Beyond T2 with three-electron density matrices: singlet nitroxyl (HNO) with N–O at 1.7 Å, (6e, 6o)

The model geometry, chosen for the singlet, is Cs, with these bond lengths in Å: N–O 1.19; N–H 1.07. Angle: H–N–O 109°. From there N–O is set to 1.7 Å, the pieces moving rigidly. H is the Coulomb Hamiltonian of 6 electrons in the 6 natural orbitals of a ¹A′ CASSCF/STO-3G solution, with 5 inner orbitals (4 a′, 1 a″) kept full. This finite model is defined by its integrals in double precision, and its lower bounds say nothing about the continuum.

Orbitals (Cs labels; main atomic weights):
1 (a′): mainly s; N 2s 66%, O 2s 17%
2 (a′): σ(N–H); N 2p 64%, H 1s 33%
3 (a′): σ(N–O); N 2p 51%, O 2p 48%
4 (a′): σ*(N–O); O 2p 50%, N 2p 43%
5 (a′): σ*(N–H); H 1s 56%, N 2p 35%
6 (a″): π*(N–O); N 2p 58%, O 2p 42%

The determinant Φ with occupations |222000⟩ lies at −127.8523 hartree. E is H's lowest singlet eigenvalue, in millihartree (mEh) from there, and −E will be called the correlation energy. How much of the gap that the two-electron conditions leave do the four three-electron conditions close, and which of them matter?

Energy bounds are rounded outwards (lower ones down, upper ones up). The gaps and percentages that follow come from the printed numbers.

⟨H⟩ is linear in the one- and two-electron density matrices (the moments), so its minimum under conditions that every state obeys is a lower bound, here certified in interval arithmetic. The minimizing moments are called the optimum. With annihilators a, occupations n = a†a and their total N, ⟨B†B⟩ ≥ 0 for any linear combination B of monomials aa (D), a†a† (Q) or a†a (G). For aaa (T1) or a†aa (T2), the three-electron terms cancel in ⟨B†B + BB†⟩ ≥ 0. The moments are spin-invariant, and obey the sum rules ⟨X(N − 6)⟩ = ⟨XS_z⟩ = 0 for X = 1 or a†a.

Full CI (100 ¹A′ functions) gives a state Ψ with the leading weights |222000⟩ 0.907, |220200⟩ 0.066, |202020⟩ 0.011, |022002⟩ 0.0043, |220002⟩ 0.0018, |211110⟩ 0.0017. Ψ proves E ≤ −99.2185 and is numerically exact, so a lower bound's gap to that is its own slack. With two-electron moments alone:
conditions | E ≥ | gap | gap over −E | seconds
DQG | −108.62 | 9.4015 | 9.5% | 0.09
DQG+T1 | −102.94 | 3.7215 | 3.8% | 0.2
DQG+T1+T2 | −99.3987 | 0.1802 | 0.18% | 0.7

T1 and T2 each ask only that a sum of two squares be positive. With three-electron moments as further unknowns, each square can be held positive alone: ⟨B†B⟩ ≥ 0 for B of type aaa (D3) and a†a†a† (Q3), which add up to T1, and a†aa (E3) and a†a†a (F3), which add up to T2. The sum rules, now also with X = a†a†aa, tie the 20 electron triples to the 15 pairs. The unknowns grow from 237 to 1,707, and the new conditions are matrices of these sizes, by spatial symmetry.
operators | a′ | a″
D3, Q3, spin 1/2 | 45 | 25
D3, Q3, spin 3/2 | 10 | 10
E3, F3, spin 1/2 | 140 | 76
E3, F3, spin 3/2 | 55 | 35

Each line below adds some of them to DQG+T1+T2. An eigenvalue is the least value of a condition's mean square over B with coefficients of norm 1, and the last column has those below −10⁻⁵ of the conditions left out, at the optimum found. That optimum is uncertified. Its three-electron moments do not enter ⟨H⟩ and need not be unique, so one violated inequality can sometimes be mended at no cost, even where the whole condition cannot.
added | E ≥ | gap over −E | share of the DQG+T1+T2 gap closed | seconds | eigenvalues
D3 and Q3 | −99.3949 | 0.18% | 2.1% | 4.6 | E3 −0.0017, F3 −0.0014
E3 | −99.2670 | 0.049% | 73% | 6.4 | D3 −0.00002, Q3 −0.00023, F3 −0.00046
F3 | −99.2595 | 0.041% | 77% | 6.3 | D3 −0.00087, Q3 −0.00002, E3 −0.0011
E3 and F3 | −99.2219 | 0.0034% | 98% | 7.7 | –
all four | −99.2215 | 0.0030% | 98% | 8.3 | –

With D3 and Q3, the optimum violates E3, for example on orbitals 4 [σ*(N–O)] and 6 [π*(N–O)]. For B = a†₆↓a₆↑a₄↑, B†B = n₄↑n₆↑(1−n₆↓) = n₄↑n₆↑ − n₄↑n₆↑n₆↓ has the rounded mean 0.00000 in Ψ, but −0.00017 in that optimum. T2 lets this pass, because the optimum's ⟨BB†⟩ is just large enough to make up for it. Imposing this inequality alone gives E ≥ −99.3938, closing 0.6% of the gap of that rung.

The optima can be compared with Ψ. In this selection, n with no arrow counts both spins.
rounded mean of | Ψ | all four | DQG+T1+T2 | DQG
n₁ | 1.985 | 1.985 | 1.984 | 1.972
n₂ | 1.969 | 1.969 | 1.968 | 1.956
n₃ | 1.857 | 1.857 | 1.857 | 1.847
n₄ | 0.141 | 0.141 | 0.141 | 0.141
n₅ | 0.030 | 0.030 | 0.030 | 0.035
n₆ | 0.019 | 0.019 | 0.020 | 0.049
a†₄↑a†₄↓a₃↓a₃↑ | −0.251 | −0.251 | −0.251 | −0.249
a†₅↑a†₅↓a₂↓a₂↑ | −0.109 | −0.109 | −0.109 | −0.117
a†₆↑a†₆↓a₁↓a₁↑ | −0.069 | −0.069 | −0.069 | −0.098

So −99.2215 ≤ E ≤ −99.2185. The three-electron conditions divide the gap by about 0.1802/0.0030 = 60, for 12 times the run time.